Sum-rule bounds on the π polarizability of nitrobenzene

Nitrobenzene, C₆H₅NO₂, is the planar ring C(NO₂)–CH–CH–CH–CH–CH, numbered 1 to 6 in that order, with N7(O8, O9) on C1. The ring atoms lie on a circle in the yz plane, with z pointing from its centre to C1 and numbers increasing from +z towards +y, and outside bonds are radial (120° angles within substituents). Its bonds, and their symmetric copies, are C1–C2 = 1.39, C2–C3 = 1.40, C3–C4 = 1.40, C1–N7 = 1.46, N7–O8 = 1.23 and C–H = 1.09 Å. Ĥ is the Coulomb Hamiltonian of 10 π electrons (54 more are frozen) in 9 orbitals: π₁² π₂² π₃² π₄² π₅² of Hartree–Fock (RHF) in cc-pVDZ, and the 4 virtual π combinations closest to the STO-3G space. Its rounded integrals define a finite-basis problem, not the continuum one. Energies are in Eh, with totals counted from E(RHF) = −434.203 Eh. The Fock levels are π₁ −0.712 (52% on N7), π₂ −0.536 (18% on C1), π₃ −0.440 (50% each on O8 and O9), π₄ −0.380 (32% each on C1 and C4), π₅ −0.368, π₆ 0.108 (28% on N7), π₇ 0.205, π₈ 0.237 (26% on C4) and π₉ 0.433. Percentages are uncertified weights of orbitals on atoms and, below, of vectors in excitations i → a of the RHF determinant (only the largest are listed).

ψ is the lowest of 2688 ¹A₁ states (in C₂v). An excited state n, at ω above it, has strength s = |⟨n|Y|ψ⟩|², where Y sums the electrons' coordinates. Bound α_yy = 2Σs/ω, and likewise α_zz, in atomic units, from the sums m_k = Σsωᵏ, which are expectation values in ψ, and a sharp floor under ω. Bounds are rounded outwards. Widths are taken from the printed bounds; other table entries, intermediate steps and diagnostics use unrounded values.

Y takes ψ into 2604 excited ¹B₂ states, as 25% π₄ → π₇, 24% π₃ → π₆ and 20% π₅ → π₈. The lowest (31% π₄ → π₇) has ω ≥ Δ = 0.236. Both ψ and Δ come from an untimed diagonalization, and are then verified. The sums are m₀ = 6.96908, m₁ = 2.89180, m₂ = 1.24785 and m₃ = 0.573824. Putting every ω at Δ gives Unsöld's α_yy ≤ 2m₀/Δ = 13.938/0.236 ≈ 59.1. The mean is a₁ = m₁/m₀ = 0.41495, so by convexity α_yy ≥ 13.938/0.41495 ≈ 33.5. With the variance b₁² = m₂/m₀ − a₁² ≈ 0.00688, the worst case is a 2×2 matrix with elements a₁, b₁ and a* that has one level at Δ. That needs a* = 0.236 + 0.00688/(0.41495 − 0.236) ≈ 0.2744, so α_yy ≤ 13.938/(0.41495 − 0.00688/0.2744) ≈ 35.8. From m₃ the true element is a₂ ≈ 0.7545, and 13.938/(0.41495 − 0.00688/0.7545) ≈ 34.34 is a lower bound again. In general the sums through m_2k fix k Lanczos steps, and α_yy = 2m₀/(a₁ − b₁²/(a₂ − b₂²/…)). As the derivatives of 1/ω alternate in sign, this is too low when cut off after a_k (Gauss), and too high when closed by the a* that puts a pole at Δ (Radau):
k | a_k | b_k | a* | α_yy ≥ | ≤ | width/middle
1 | 0.4149 | 0.08292 | 0.2744 | 33.5 | 35.8 | 6.6%
2 | 0.7545 | 0.3323 | 0.4660 | 34.34 | 34.71 | 1.1%
3 | 0.8101 | 0.3634 | 0.6197 | 34.515 | 34.597 | 0.24%
4 | 1.231 | 0.4292 | 0.5372 | 34.548 | 34.565 | 0.049%
5 | 1.304 | 0.6253 | 0.7461 | 34.5536 | 34.5583 | 0.014%

The 5 steps take 33 ms. At k = 2, Gauss puts the rounded strengths 6.616 at 0.396 and 0.353 at 0.774, and Radau 0.453 at 0.236, 6.412 at 0.418 and 0.104 at 0.981. The uncertified spectrum's main lines are 1.41 at 0.360 (24% π₃ → π₆), 1.07 at 0.403 (20% π₃ π₅ → π₆ π₇) and 3.44 at 0.442 (53% π₅ → π₈). Radau's pole at Δ gives 11% of its bound, but the real level only 0.65% of α_yy. The upper side has 41% of the unrounded slack. The oscillator strengths sum to 2m₁ = 5.78, against 10 active electrons.

Z takes ψ into 2687 excited ¹A₁ states, as 40% π₄ → π₆, 31% π₅ → π₇ and 6.9% π₄ → π₈. The lowest (74% π₄ → π₆) has ω ≥ Δ = 0.318. Here m₀ = 6.244, so α_zz ≤ 12.49/0.318 ≈ 39.3, and then:
k | a_k | b_k | a* | α_zz ≥ | ≤ | width/middle
1 | 0.3923 | 0.09835 | 0.4481 | 31.8 | 33.7 | 5.8%
2 | 0.7284 | 0.2854 | 0.6086 | 32.94 | 33.21 | 0.82%
3 | 0.8576 | 0.4126 | 1.002 | 33.120 | 33.173 | 0.16%

By each table's last row, the difference α_yy − α_zz lies in [1.3806, 1.4383], and its sign is settled at k = 2. At a frequency ν < 0.236, 2/ω becomes 1/(ω − ν) + 1/(ω + ν). At k = 5, the ν² coefficient of α_yy lies in [228.1, 229.2], and α_yy(ν) in:
ν | k = 1 | k = 2 | k = 5
0.071 | [34.6, 37.5] | [35.46, 36.00] | [35.747, 35.759]
0.14 | [37.9, 44.1] | [39.1, 40.7] | [39.777, 39.852]
0.21 | [45.1, 82.4] | [47.5, 59.7] | [49.6, 51.4]